Free energy of the spin-½ Ising antiferromagnet in a tilted field on the edge-decorated triangular lattice with two types of bond at T = 4

The infinite edge-decorated triangular lattice has sites A, B, C and D in each cell (x,y). With a bare letter meaning cell 0, the bonds of type 1 are the translates of A–B, A–B(−1,0), B–C and B–C(1,−1); those of type 2 are the translates of B–D and B–D(0,−1). Each site has Pauli matrices X, Y, Z, and H is the sum of ZᵢZⱼ over bonds of type 1, 2 ZᵢZⱼ over bonds of type 2 and −Xᵢ − Zᵢ over sites. Bound f = −T ln tr e^(−H/T) per site.

Bounds are rounded outwards (lower ones down, upper ones up). Gaps and their scale Δ come from the printed numbers, and Δ is rounded up.

Cover the lattice with copies of a tile of N sites. The product of their Gibbs states gives Nf ≤ −T ln tr e^(−H_tile/T) + ⟨cut bonds⟩ (Gibbs–Bogoliubov). For a lower bound, put bonds related by H's symmetries in one class, and divide each coupling in the tile by the share of its class that the tiles keep. H is then the mean of that tiling's symmetric images, and as f is concave in H, Nf is at least the scaled tile's free energy.

The tile 1 = A, 2 = B, 3 = C, 4 = D has these levels.
−6.842, −4.536, −2.962, −2.827, −2.347, −2, −1.347, −0.680, 0, 0.483, 0.622, 1.920, 3.063, 4.340, 4.368, 8.744
With them unrounded, the trace is e^(1.71) + e^(1.13) + e^(0.74) + e^(0.71) + e^(0.59) + … ≈ 23.408, and the cut bonds add 0.0164, so f ≤ −3.1489. Scaling 1–2, 2–3, 2–4 by 2 makes the trace e^(2.63) + e^(1.77) + e^(1.12) + e^(1.10) + e^(1.05) + … ≈ 37.43, so f ≥ −3.6225.

These are the bounds from the tiles found to keep the most squared coupling, with times that leave out that search.
N | bonds kept | f ≥ | f ≤ | time
4 | 3 of 6 | −3.6225 | −3.1489 | 0.01 s
8 | 7 of 12 | −3.5118 | −3.2112 | 0.08 s

Now order the sites by y, then x, then letter. Give each a shield, a few earlier sites, and let h be its bonds to earlier sites plus its field. By strong subadditivity, f is at least the mean over sites of ⟨h⟩ − T[S(site and shield) − S(shield)]. Each term alone is at least −T ln λmax(R), where R is e^(−h/T) traced over the site.
A has the earlier neighbour B(−1,0), and R has eigenvalues 2.063, 2.321. Its shield then grows by D(0,−1), C(1,−1), D(−1,0).
B has the earlier neighbours A, C(1,−1), D(0,−1), and R has eigenvalues 2.126 (×4), 2.658 (×3), 3.857. Its shield then grows by D(−1,0).
C has the earlier neighbour B, and R has eigenvalues 2.063, 2.321. Its shield then grows by D(−1,0), D(−2,0), C(−1,0).
D has the earlier neighbour B, and R has eigenvalues 2.126, 2.658. Its shield then grows by D(−1,0), D(1,−1), C.
So −ln(2.321 × 3.857 × 2.321 × 2.658) gives f ≥ −4.02. The Markov entropy decomposition instead minimizes that mean over density matrices that agree wherever their images under H's symmetries overlap, with shields grown to k sites. Its gap to the best tiling's f ≤ −3.2112 is given relative to Δ = 0.590, the most that the best lower bound lets f lie below −T ln 2.
k | unknown averages | f ≥ | gap/Δ | time
1 | 87 | −3.4460 | 40% | 0.1 s
2 | 124 | −3.4085 | 33% | 0.1 s
3 | 343 | −3.3873 | 30% | 0.3 s
4 | 1464 | −3.3620 | 26% | 10 s

These are some uncertified averages in the density matrices that attain those bounds.
average | k = 1 | k = 2 | k = 4
⟨ZZ⟩ on A, B | −0.459 | −0.407 | −0.340
⟨ZZ⟩ on B, D | −0.482 | −0.503 | −0.497
⟨X⟩ on A | 0.220 | 0.220 | 0.225
⟨Z⟩ on A | 0.295 | 0.314 | 0.336
⟨X⟩ on B | 0.186 | 0.175 | 0.190
⟨Z⟩ on B | −0.227 | −0.261 | −0.295
⟨X⟩ on D | 0.194 | 0.200 | 0.202
⟨Z⟩ on D | 0.319 | 0.329 | 0.372
⟨ZZ⟩ on A, D(0,−1) | 0.926 | 0.403 | 0.243

With translations as the only lattice symmetry, k = 2 gives −3.4241. For comparison, the high-temperature series −T ln 2 − (5/2)T⁻¹ + 2T⁻² − (71/12)T⁻³ is no bound. It is set beside the bounds on f here.
T | k = 2 ≥ | tiles ≤ | series
16 | −11.254 | −11.208 | −11.240
8 | −5.866 | −5.772 | −5.838
4 | −3.409 | −3.211 | −3.365
2 | −2.680 | −2.330 | −2.876
1 | −2.626 | −2.520 | −7.110